Completing the square for BeLi₃H₃¹⁵⁺ as a piece of the face-centred cubic lattice

Nuclei 1–7, of charges 4, 3, 3, 3, 1, 1, 1, are fixed at (0,0,0), (0,1,1), (1,0,1), (1,1,0), (1,1,2), (1,2,1) and (2,1,1), in units of 0.5/√2. An electron in ℝ³, at distances r₁, …, r₇ from them, has H = −½Δ − 4/r₁ − 3/r₂ − 3/r₃ − 3/r₄ − 1/r₅ − 1/r₆ − 1/r₇ in atomic units. We bound its ground energy E from below by an inequality that holds point by point.

Bounds are rounded outwards (lower ones down, upper ones up). Gaps, and the percentages of them closed, come from the printed numbers.

For any real vector field F, ‖∇ψ + Fψ‖² ≥ 0 shows that E is at least the infimum of W = V + ½div F − ½|F|², V being H's potential. With unit vectors uᵢ pointing away from the nuclei, div uᵢ = 2/rᵢ. So F = 4u₁ + 3u₂ + 3u₃ + 3u₄ + u₅ + u₆ + u₇ cancels V exactly, but reaches |F| = 16 far away and proves only E ≥ −128.

The point group C₃v makes the sites within {2–4} and {5–7} equivalent. The distances are
site | to 1 | to 2 | to 3 | to 4 | to 5 | to 6 | to 7
1 | 0 | 0.5 | 0.5 | 0.5 | 0.866 | 0.866 | 0.866
2 | 0.5 | 0 | 0.5 | 0.5 | 0.5 | 0.5 | 0.707
5 | 0.866 | 0.5 | 0.5 | 0.707 | 0 | 0.5 | 0.5

Keep those cusps but let F = Σ fᵢuᵢ weaken with tᵢ = rᵢ/(rᵢ + 0.5). Then V + ½div F = Σ [(fᵢ − Zᵢ)/rᵢ + ½uᵢ·∇fᵢ], Zᵢ being the charges. Tuning the coefficients, and then searching among round ones nearby, gives
f₁ = 4 − 3.5t₁ − 9t₁² + 3.5t₁(t₂+t₃+t₄) − 1.5t₁(t₅+t₆+t₇),
f₂ = 3 − 6.5t₂ − 5t₂² + 3t₂t₁ + 3t₂(t₃+t₄) + 3.5t₂(t₅+t₆) − 2.5t₂t₇,
f₅ = 1 − t₅ − 5t₅² + t₅t₁ − 0.5t₅(t₂+t₃) + 1.5t₅t₄ + t₅(t₆+t₇),
and the others by symmetry. Far away every t is 1, so Σ fᵢ = (−2.5) + 3×5 + 3×(−1.5) = 8 and W = −32. At some nearer points, in floating point, with W from the two rounded columns before it:
point | all tᵢ | all fᵢ | V + ½div F | ½F² | W
centroid | 0.51 0.38 0.38 0.38 0.45 0.45 0.45 | 0.87 2.02 2.02 2.02 0.26 0.26 0.26 | −31.007 | 3.367 | −34.374
midway 1–2 | 0.33 0.33 0.46 0.46 0.57 0.57 0.60 | 2.44 2.37 1.72 1.72 −0.17 −0.17 −0.50 | −30.582 | 2.459 | −33.041
midway 2–3 | 0.46 0.33 0.33 0.46 0.46 0.53 0.53 | 1.22 2.26 2.26 1.66 0.33 −0.10 −0.10 | −31.824 | 2.188 | −34.012
midway 2–5 | 0.57 0.33 0.46 0.53 0.33 0.46 0.53 | 0.60 2.33 1.76 1.73 0.76 0.25 −0.20 | −23.772 | 9.161 | −32.933
midway 5–6 | 0.62 0.46 0.53 0.53 0.33 0.33 0.46 | 0.57 1.79 1.77 1.77 0.68 0.68 0.14 | −20.180 | 12.761 | −32.941
At a nucleus W stays finite, but can depend on the direction of approach: −31.90 ± 0.80 at 1, −32.13 ± 2.17 at 2 and −29.26 ± 3.99 at 5. The lowest value that a search finds is −35.03, at the distances 0.13, 0.55, 0.63, 0.55, 0.96, 0.91, 0.96 from the nuclei. Points prove nothing between them, so interval arithmetic covers space, up to symmetry, with about 50000 boxes, and proves W ≥ −35.1 in all of them and beyond. Hence E ≥ −35.1.

W is concave in the coefficients, so tuning them is a convex problem. The proved floors below come from unrounded coefficients, tuned with a penalty on their size and a margin far away to spare boxes; the last column is the optimum without those, on sample points and uncertified. If ten million boxes give no proof, the penalty is raised, and the table counts only the last try. Gaps are measured from the top of −33.699 ≤ E ≤ −33.676, which 14 Sturmian shells give in 2.2 s.
terms in fᵢ | coefficients | E ≥ | gap/(−E) | boxes | time | optimum
tᵢ | 3 | −52 | 54% | 2000 | 0.5 s | −51.8
up to tᵢ² | 6 | −43.9 | 30% | 60000 | 0.5 s | −43.6
up to tᵢ⁴ | 12 | −37.8 | 12% | 70000 | 0.8 s | −37.7
up to tᵢ², tᵢtⱼ | 16 | −34.42 | 2.2% | 1000000 | 8.4 s | −34.36
up to tᵢ³, tᵢtⱼ | 19 | −34.13 | 1.3% | 3000000 | 20 s | −34.11
up to tᵢ⁴, tᵢtⱼ, tᵢ²tⱼ, tᵢtⱼ² | 42 | −33.96 | 0.84% | 6000000 | 36 s | −33.87

From the optimum −43.6, two more powers of tᵢ close 59% of the gap, and the products tᵢtⱼ instead close 93%. Leaving out one product and its symmetric partners lowers the optimum −34.36 to −34.81 for t₂t₅ (0.5 apart), −34.77 for t₁t₂ (0.5 apart), −34.56 for t₁t₅ (0.866 apart), −34.54 for t₂t₇ (0.707 apart) and −34.50 for t₅t₆ (0.5 apart), but widens the fourth row's optimal gap by under a fifth for t₂t₃ (0.5 apart).